The transverse-field Ising model on an 11-site fragment of the face-centred cubic lattice, at Γ = 3

With Pauli matrices on 11 sites, H = C − Γ Σ Xᵢ and C = Σ J ZᵢZⱼ over 18 bonds:
J = −1 on the path 2–3–…–6, 1–3, 2–4, 3–5, 4–7, 5–8, 5–9, 6–8, 6–9, 6–10, 8–9, 8–11, 9–10, 9–11, 10–11
Bound the lowest energy E₀.

Bounds are rounded outwards (lower ones down, upper ones up), and the values g(b) are rounded down before they are summed. Errors come from the printed bounds.

C is least, −18, in 2 configurations, such as all up. So −18 − 11×3 = −51 ≤ E₀ ≤ −33, the energy with every X = 1. Give each site half of its bonds' energy, of size at most ½Σ|J|. Xᵢ anticommutes with that, so E₀ ≥ −2×√(3² + 0.5²) − √(3² + 1²) − 2×√(3² + 1.5²) − 4×√(3² + 2²) − 2×√(3² + 2.5²) ≥ −38.186.

No off-diagonal element is positive, so E₀ ≥ min Hψ/ψ over configurations, for any ψ > 0 (Barta). Take ψ = r^(C/2) with r = 0.835. If flipping site i raises C by 2bᵢ, then Hψ/ψ = Σ g(bᵢ) with g(b) = −b/2 − 3×0.835ᵇ, which is at least −3.718 at b = 5, −3.459 at 4, −3.247 at 3, −3.092 at 2, −3.005 at 1, −3 at 0, −3.093 at −1, −3.303 at −2, −3.654 at −3, −4.172 at −4, −4.891 at −5. The worst configuration at each value of C:
C | configurations | down spins of the worst | Hψ/ψ
−18 | 2 | {} | 2g(5) + 4g(4) + 2g(3) + g(2) + 2g(1) ≥ −36.868
−16 | 4 | {1} | 2g(5) + 3g(4) + 2g(3) + 2g(2) + g(1) + g(−1) ≥ −36.589
−14 | 6 | {2} | 2g(5) + 2g(4) + 2g(3) + 2g(2) + 2g(1) + g(−2) ≥ −36.345
−12 | 22 | {1,2} | 2g(5) + 2g(4) + 2g(3) + g(2) + g(1) + g(0) + g(−1) + g(−2) ≥ −36.341
−10 | 40 | {3} | g(5) + 2g(4) + 3g(3) + g(2) + g(1) + g(0) + g(−1) + g(−4) ≥ −36.739
−8 | 54 | {1,4} | g(5) + 2g(4) + 3g(3) + 2g(0) + 2g(−1) + g(−4) ≥ −36.735
−6 | 112 | {3,4} | g(5) + 2g(4) + 2g(3) + g(1) + 2g(−1) + 3g(−2) ≥ −36.23
−4 | 204 | {8,10} | 2g(4) + g(3) + g(2) + 3g(1) + g(0) + g(−1) + g(−3) + g(−4) ≥ −36.191
−2 | 290 | {1,2,5} | 3g(3) + 2g(2) + g(1) + g(0) + g(−1) + 2g(−2) + g(−5) ≥ −36.52
0 | 384 | {1,2,5,7} | 3g(3) + 2g(2) + 2g(−1) + 3g(−2) + g(−5) ≥ −36.911
2 | 422 | {1,4,9} | 2g(2) + 3g(1) + 2g(0) + 2g(−1) + g(−4) + g(−5) ≥ −36.448
4 | 318 | {1,2,5,10} | g(2) + 3g(1) + 2g(0) + g(−1) + 2g(−2) + g(−3) + g(−5) ≥ −36.351
6 | 148 | {1,2,5,7,10} | g(2) + 2g(1) + g(0) + 2g(−1) + 3g(−2) + g(−3) + g(−5) ≥ −36.742
8 | 38 | {3,4,6,8,9} | 2g(0) + 5g(−1) + 3g(−2) + g(−5) ≥ −36.265
10 | 4 | {1,2,5,7,8,10} | 4g(−1) + 5g(−2) + 2g(−3) ≥ −36.195
So Barta's bound is E₀ ≥ −36.911.

The eigenvector certifies −35.15167 ≤ E₀ ≤ −35.15166. It has mean X ≈ 0.90, and weight ≈ 0.032 on the 2 minima of C. Optimized Barta and Rayleigh bounds, with sizes counted after symmetry, and errors from that upper end relative to the 2.15166 that it gains below −33:
  log ψ ∝ C (1 parameter): −36.888 (81%) and −35.078 (3.4%)
  a weight per bond (11 parameters): −36.563 (66%) and −35.089 (2.9%)
  + ZᵢZⱼ at distance 2 (19 parameters, 0.1 s): −35.819 (31%) and −35.1440 (0.36%)
  + all ZᵢZⱼ (27 parameters): −35.576 (20%) and −35.1471 (0.21%)
  + any function of each bᵢ (38 parameters, 0.2 s): −35.243 (4.2%) and −35.15125 (0.019%)
Minimizing ⟨H⟩ subject only to ⟨O†O⟩ ≥ 0 needs no enumeration. It gives −35.359 (9.6%; 88 moments) with O spanned by 1 and single Paulis, −35.359 (9.6%; 199 moments) with bond ZZ too and −35.1558 (0.19%; 1127 moments, 1 s) with all bond strings.

The two simple lower bounds at other fields, each retuned:
Γ | anticommutation ≥ | r | Barta ≥ | E₀ ≤
0.25 | −18.28 | 0.481 | −18.43 | −18.14
1 | −21.59 | 0.649 | −21.21 | −20.14
10 | −111.71 | 0.9493 | −111.02 | −110.48